Exactly solvable pieces for the spin-2 Heisenberg model on a six-coordinated hexagonal net, J = (2/3, −1)

Spins 2 sit on an infinite six-coordinated hexagonal net. Its 3D cell has six sites (A1 to A6), and A2(0,0,−1) is A2 shifted by (0,0,−1) cells. Each cell's 18 bonds form two symmetry classes:
class 1, J₁ = 2/3: A1–A3, A1–A6, A2–A4, A2–A5, A3–A6, A4–A5 (making triangles)
class 2, J₂ = −1: A1–A2, A1–A2(0,0,−1), A1–A2(−1,−1,0), A1–A2(−1,−1,−1), A3–A4(0,−2,0), A3–A4(−1,−2,0), A3–A4(0,−2,−1), A3–A4(−1,−2,−1), A5–A6(−1,0,0), A5–A6(−1,1,0), A5–A6(−1,0,1), A5–A6(−1,1,1) (making sheets)
H = Σ J Sᵢ·Sⱼ counts each bond once, with ħ = 1. Bound the ground-state energy per site, e.

Decimal bounds are rounded outwards (lower ones down, upper ones up). Gaps and percentages come from the printed numbers.

Let cₖ be the mean of ⟨S·S⟩ over class k. The classes have 1 and 2 bonds per site, so e = (2/3)c₁ − 2c₂. An operator inequality on a small piece, averaged over its symmetry copies, constrains c₁ and c₂ in any state. Minimizing e under such constraints gives a lower bound. A piece's sites are numbered as listed, and a sum of spins shares its letter with its quantum number.

Single bonds allow −6 ≤ c₁, c₂ ≤ 4, so e ≥ −12, with the optimum c = (−6, 4).

Stars.
(a) On the two-arm star {A1, A3, A6}, K = S₂+S₃ and T = S₁+K give S₁·K = (1/2)T(T+1) − (1/2)K(K+1) − 3, with minimum −10 at (K, T) = (4, 2) (next −8 at (3, 1), then −7 at (4, 3)). Its two bonds of class 1 give 2c₁ ≥ −10, which the last optimum's −12 violates.
By c₂ ≤ 4 and (a), e = 2(−c₂) + (1/3)(2c₁) ≥ −8 − 10/3 = −34/3, now at c = (−5, 4).

Simplices.
(b) On the triangle {A1, A3, A6}, T = S₁+S₂+S₃ gives S₁·S₂ + S₁·S₃ + S₂·S₃ = (1/2)T(T+1) − 9, with minimum −9 at T = 0 (next −8 at 1, then −6 at 2). Its three bonds of class 1 give 3c₁ ≥ −9, which the last optimum's −15 violates.
By c₂ ≤ 4 and (b), e = 2(−c₂) + (2/9)(3c₁) ≥ −8 − 2 = −10, now at c = (−3, 4).

Complete multipartite pieces gain nothing, as c = (−3, 4) still satisfies the one inequality kept for these pieces: 4c₂ ≥ −20, from equal weights on the square {A1, A1(0,0,1), A2, A2(−1,−1,0)} (opposite corners first).

Pieces with weighted inner bonds.
(c) On the triangle {A1, A3, A6}, K = S₂+S₃ and T = S₁+K give 2S₁·K + 3S₂·S₃ = T(T+1) + (1/2)K(K+1) − 24, with minimum −21 at (K, T) = (1, 1) and (2, 0) (next −19 at (2, 1), then −18 at (0, 2)). Its three bonds of class 1, counted with their weights, give 7c₁ ≥ −21, which the last optimum's −21 just meets.
They gain nothing, as c = (−3, 4) still satisfies all 24 inequalities kept for these pieces. The others aren't listed here.

Trial states give upper bounds.
Point the spins in a plane, with A1 at 0°, A2 at 0°, A3 at 120°, A4 at 120°, A5 at 240°, A6 at 240° in every cell. Then c₁ = 4cos 120° and c₂ = 4cos 0°, so e ≤ −28/3 < −9.3333.
Put A5 and A6 down and A1, A2, A3 and A4 up in every cell. Then 4 of 6 and 0 of 12 bonds are antiparallel, so c = (−4/3, 4) and e ≤ −80/9 < −8.8888.
On each antiparallel bond, with i up and j down, now apply exp(−2iθ SˣᵢSʸⱼ), and write s = sin θ, u = cos θ. These gates commute, and a partner of spin S shortens a site's mean spin by u^(2S). Summing 2S over a site's partners gives m = 4 (A1, A2, A3, A4) and 8 (A5, A6). With g = uᵐ⁻¹, a gated bond's ⟨S·S⟩ is multiplied by gᵢgⱼ + s(gᵢ + gⱼ), and any other's by u^(2S) for each partner that its ends don't share:
  c₁ = 4/3 − (8/3)u¹⁰ − (8/3)su³ − (8/3)su⁷
  c₂ = (8/3)u⁸ + (4/3)u¹⁶
At s = 0.03, c ≈ (−1.48100, 3.98084) and e ≤ −8.9490.

Each row keeps the pieces above it, except in the last column. Gaps run from the exact fractions above to the −28/3 of the coplanar state, relative to its magnitude.
pieces added | inequalities kept for these pieces (the strongest for each left side) | e ≥ | gap | e ≥ from these and single bonds
single bonds | 4 | −12.0000 | 29% | −12.0000
stars | 6 | −11.3334 | 21% | −11.3334
simplices | 1 | −10.0000 | 7.1% | −10.0000
complete multipartite pieces | 1 | −10.0000 | 7.1% | −12.0000
pieces with weighted inner bonds | 24 | −10.0000 | 7.1% | −10.0000
The last column also rests on:
  for pieces with weighted inner bonds, e = 2(−c₂) + (2/21)(7c₁) ≥ −8 − 2 = −10
Of the inequalities kept in all rows together, 28 aren't printed above, as no bound in the table needs them.

So −10.0000 ≤ e ≤ −9.3333. The coplanar state, with c = (−2, 4), leaves slack 0 in c₂ ≤ 4 and 3 in (b). Multiplied by 2 and 2/9, that is 0% and 100% of the gap of 2/3. With e ≤ −28/3, single bonds and the lettered inequalities force −3.000 ≤ c₁ ≤ −2.000; c₂ ≥ 3.666.